A particle in a polyiamond of 33 triangles

·· ·· ▲A ▼B ▲C ▼D ▲E ··
▼F ▲G ▼H ▲I ▼J ▲K ▼L ··
▲M ▼N ▲O ▼P ▲Q ▼R ▲S ▼T
▼U ▲V ▼W ▲X ▼Y ▲Z ▼a ··
▲b ▼c ▲d ▼e ▲f ▼g ·· ··

These equilateral triangles of side 1 are joined along their common edges. Bound the lowest eigenvalue λ₁ of the continuum −∇² with hard walls. How much must be known about the higher levels?

Bounds are rounded outwards (lower ones down, upper ones up), and the tabulated levels μ are rounded down and Ritz values up. Gaps come from the printed bounds.

The area is 33√3/4, so Faber–Krahn gives λ₁ ≥ 1.271. Along the three lattice directions, chord lengths ℓ are at most (5, 4, 4) in I, J, K, O, P, Q, R, W, X and Y; (4, 4, 4) in G, H and N; (5, 4, 3) in C, V and e. Each chord costs at least π²/ℓ², |∇ψ|² is 2/3 of the three squared derivatives' sum, and no triangle, listed or not, has a smaller Σ1/ℓ² than the first, so λ₁ ≥ (2π²/3)(1/25 + 1/16 + 1/16) ≥ 1.085.

Crouzeix–Raviart functions are linear on each triangle and match only at edge midpoints. Their lowest level μ obeys μu = 16u − 4s, where s sums u over the other edges of an edge's two triangles. By Collatz–Wielandt, the largest s/u for any positive u on the 41 inner edges bounds μ from below:

edge | u | s | s/u ≤
AB | 18 | 39 + 26 = 65 | 3.612
AH | 39 | 18 + 53 + 71 = 142 | 3.642
BC | 26 | 18 + 25 + 52 = 95 | 3.654
CD | 25 | 26 + 52 + 11 = 89 | 3.560
CJ | 52 | 26 + 25 + 76 + 64 = 191 | 3.674
DE | 11 | 25 + 14 = 39 | 3.546
EL | 14 | 11 + 40 = 51 | 3.643
FG | 30 | 53 + 55 = 108 | 3.600
GH | 53 | 39 + 30 + 55 + 71 = 195 | 3.680
GN | 55 | 30 + 53 + 42 + 76 = 201 | 3.655
HI | 71 | 39 + 53 + 76 + 93 = 261 | 3.677
IJ | 76 | 52 + 71 + 93 + 64 = 280 | 3.685
IP | 93 | 71 + 76 + 96 + 98 = 341 | 3.667
JK | 64 | 52 + 76 + 40 + 67 = 235 | 3.672
KL | 40 | 14 + 64 + 67 = 145 | 3.625
KR | 67 | 64 + 40 + 84 + 56 = 244 | 3.642
MN | 42 | 55 + 21 + 76 = 152 | 3.620
MU | 21 | 42 + 34 = 76 | 3.620
NO | 76 | 55 + 42 + 96 + 86 = 279 | 3.672
OP | 96 | 93 + 76 + 86 + 98 = 353 | 3.678
OW | 86 | 76 + 96 + 65 + 79 = 316 | 3.675
PQ | 98 | 93 + 96 + 84 + 88 = 361 | 3.684
QR | 84 | 67 + 98 + 88 + 56 = 309 | 3.679
QY | 88 | 98 + 84 + 79 + 63 = 324 | 3.682
RS | 56 | 67 + 84 + 24 + 31 = 206 | 3.679
ST | 24 | 56 + 31 = 87 | 3.625
Sa | 31 | 56 + 24 + 34 = 114 | 3.678
UV | 34 | 21 + 65 + 38 = 124 | 3.648
VW | 65 | 86 + 34 + 38 + 79 = 237 | 3.647
Vc | 38 | 34 + 65 + 17 + 24 = 140 | 3.685
WX | 79 | 86 + 65 + 79 + 60 = 290 | 3.671
XY | 79 | 88 + 79 + 60 + 63 = 290 | 3.671
Xe | 60 | 79 + 79 + 31 + 30 = 219 | 3.650
YZ | 63 | 88 + 79 + 34 + 31 = 232 | 3.683
Za | 34 | 31 + 63 + 31 = 125 | 3.677
Zg | 31 | 63 + 34 + 17 = 114 | 3.678
bc | 17 | 38 + 24 = 62 | 3.648
cd | 24 | 38 + 17 + 31 = 86 | 3.584
de | 31 | 60 + 24 + 30 = 114 | 3.678
ef | 30 | 60 + 31 + 17 = 108 | 3.600
fg | 17 | 31 + 30 = 61 | 3.589

So μ ≥ 16 − 4×70/19 = 24/19, from IJ and Vc. Liu's bound 1/λ₁ ≤ 1/μ + (0.1893h)² allows for what such functions miss on triangles of side h. With h = 1 it gives λ₁ ≥ 1.208. From above, take a continuous piecewise linear ψ with these values on the lattice with h = 1/2, where dots lie on the wall:

             ·   ·   ·   ·   ·
           ·   4   5   5   3   ·
 ·   ·   ·   7  10  10   7   3   ·
   ·   3   9  14  15  12   6   ·
     ·   9  16  18  17  11   ·   ·   ·
   ·   7  15  20  20  16   9   3   ·
 ·   5  12  18  20  18  13   6   ·
   ·   7  13  17  17  13   7   ·
     ·   7  11  12  11   7   ·
   ·   2   5   6   6   4   ·
 ·   ·   ·   ·   ·   ·   ·

With Σψ² = 6601 and Σψψ′ = 17975 over neighbouring pairs, λ₁ ≤ 32(19803 − 17975)/(19803 + 17975) ≤ 1.549. On finer meshes, the same two methods give:

h | edges | μ | lower | upper | gap/upper | time
1/2 | 181 | 1.412 | 1.394 | 1.541 | 9.5% | 10 ms
1/4 | 758 | 1.444 | 1.439 | 1.490 | 3.4% | 20 ms
1/8 | 3100 | 1.4565 | 1.455 | 1.474 | 1.3% | 50 ms
1/16 | 12536 | 1.4611 | 1.4608 | 1.4675 | 0.46% | 0.6 s (also bounding λ₂ to λ₅)

The finest mesh also proves λ₂ ≥ ρ = 3.2. For a normalized trial state u of energy Λ < ρ and a field σ with div σ = −Λu, let η² = ∫|σ − ∇u|². Lehmann–Goerisch gives 1/λ₁ ≤ 1/Λ + ρη²/(Λ²(ρ − Λ)).

degree | triangles | η² | lower | upper Λ | gap/upper | time
2 | 132 | 0.012 | 1.451 | 1.473 | 1.5% | 20 ms
4 | 132 | 0.0028 | 1.4607 | 1.4659 | 0.35% | 20 ms
2 | 220, graded | 0.0017 | 1.4625 | 1.4657 | 0.22% | 10 ms
4 | 308, graded | 1.34×10⁻⁵ | 1.464112 | 1.464137 | 0.0017% | 40 ms

Keep degree 4 without grading, whose lowest Ritz values are 1.4659, 3.209, 4.118 and 5.569. With n states, ρ must bound level n + 1 and exceed the n-th of these.

n | source of ρ | ρ | λ₁ ≥ | gap/1.4659
1 | two equal discs (Krahn–Szegő) | 2.54 | 1.4593 | 0.45%
1 | h = 1/2 | 3.03 | 1.4605 | 0.37%
1 | h = 1/4 | 3.15 | 1.4606 | 0.36%
1 | h = 1/16 | 3.20 | 1.4607 | 0.35%
2 | h = 1/16 | 4.10 | 1.4615 | 0.30%
4 | h = 1/16 | 6.66 | 1.4623 | 0.25%